Valence bonds for a Heisenberg magnet on a graph of six sites and seven bonds

Site i has spin sᵢ and spin vector Sᵢ (ħ = 1). Enclose the lowest level E₀ of total spin 0, for
  (a) H = 5S₁·S₂ + 5S₂·S₃ + 5S₂·S₄ + 2S₃·S₄ + 5S₃·S₅ + 5S₄·S₅ + 5S₅·S₆, with all spins 1/2
  (b) H = S₁·S₂ + S₂·S₃ + S₂·S₄ + S₃·S₄ + S₃·S₅ + S₄·S₅ + S₅·S₆, with all spins 1/2
  (c) H = 2S₁·S₂ + 2S₂·S₃ + 2S₂·S₄ + S₃·S₄ + 2S₃·S₅ + 2S₄·S₅ + 2S₅·S₆, with all spins 1/2
  (d) H = 2S₁·S₂ + S₂·S₃ + S₂·S₄ + S₃·S₄ + S₃·S₅ + S₄·S₅ + 2S₅·S₆, with all spins 1/2

(a) Let (i j) be the singlet ↑ᵢ↓ⱼ − ↓ᵢ↑ⱼ. A basis is a = (1 2)(3 4)(5 6), b = (1 6)(2 3)(4 5), c = (1 2)(3 6)(4 5), d = (1 4)(2 3)(5 6), e = (1 6)(2 5)(3 4). The operator Tᵢⱼ = ½ − 2Sᵢ·Sⱼ is 1 minus the swap, and crossed bonds reduce by (1 3)(2 4) = (1 2)(3 4) + (1 4)(2 3). It turns a, b, c, d, e into
  T₁₂: 2a, −c, 2c, −a, −a
  T₂₃: −d, 2b, −b, 2d, −b
  T₂₄: a + d, b + e, −a − b − d − e, a + d, b + e
  T₃₄: 2a, −e, −a, −a, 2e
  T₃₅: a + c, b + e, a + c, −a − b − c − e, b + e
  T₄₅: −c, 2b, 2c, −b, −b
  T₅₆: 2a, −d, −a, 2d, −a
Here H = 8 + K/2 with K = −5T₁₂ − 5T₂₃ − 5T₂₄ − 2T₃₄ − 5T₃₅ − 5T₄₅ − 5T₅₆, and
  Ka = −34a
  Kb = −30b + 5c + 5d − 8e
  Kc = 7a + 10b − 25c + 5d + 5e
  Kd = 7a + 10b + 5c − 25d + 5e
  Ke = 10a − 14e

The characteristic polynomial is x⁵ + 128x⁴ + 6316x³ + 149080x² + 1672000x + 7140000 = (x + 14)(x + 30)(x + 34)(x² + 50x + 500). The lowest root is −25 − 5√5 ≈ −36.1803. Hence E₀ = −9/2 − 5√5/2 ≈ −10.0902. The best single pairing, (1 2)(3 4)(5 6), has −9, so resonance supplies about 11% of E₀.

(b) Here H = 7/4 + K/2 with K = −T₁₂ − T₂₃ − T₂₄ − T₃₄ − T₃₅ − T₄₅ − T₅₆, and
  Ka = −8a
  Kb = −6b + c + d − e
  Kc = 2a + 2b − 5c + d + e
  Kd = 2a + 2b + c − 5d + e
  Ke = 2a − 4e

The characteristic polynomial is x⁵ + 28x⁴ + 304x³ + 1592x² + 4000x + 3840 = (x + 4)(x + 6)(x + 8)(x² + 10x + 20). The factor x² + 10x + 20 first vanishes at −5 − √5 ≈ −7.24. The lowest root is −8. Hence E₀ = −9/4 = −2.25. The best single pairing, (1 2)(3 4)(5 6), has −9/4, and is exact.

(c) Here H = 13/4 + K/2 with K = −2T₁₂ − 2T₂₃ − 2T₂₄ − T₃₄ − 2T₃₅ − 2T₄₅ − 2T₅₆, and
  Ka = −14a
  Kb = −12b + 2c + 2d − 3e
  Kc = 3a + 4b − 10c + 2d + 2e
  Kd = 3a + 4b + 2c − 10d + 2e
  Ke = 4a − 6e

The characteristic polynomial is x⁵ + 52x⁴ + 1044x³ + 10048x² + 46080x + 80640 = (x + 6)(x + 12)(x + 14)(x² + 20x + 80). The lowest root is −10 − 2√5 ≈ −14.4721. Hence E₀ = −7/4 − √5 ≈ −3.9861. The best single pairing, (1 2)(3 4)(5 6), has −15/4, so resonance supplies about 5.9% of E₀.

(d) Here H = 9/4 + K/2 with K = −2T₁₂ − T₂₃ − T₂₄ − T₃₄ − T₃₅ − T₄₅ − 2T₅₆, and
  Ka = −12a
  Kb = −6b + 2c + 2d − e
  Kc = 3a + 2b − 7c + d + e
  Kd = 3a + 2b + c − 7d + e
  Ke = 4a − 4e

The characteristic polynomial is x⁵ + 36x⁴ + 492x³ + 3168x² + 9536x + 10752 = (x + 4)(x + 8)(x + 12)(x² + 12x + 28). The factor x² + 12x + 28 first vanishes at −6 − 2√2 ≈ −8.83. The lowest root is −12. Hence E₀ = −15/4 = −3.75. The best single pairing, (1 2)(3 4)(5 6), has −15/4, and is exact.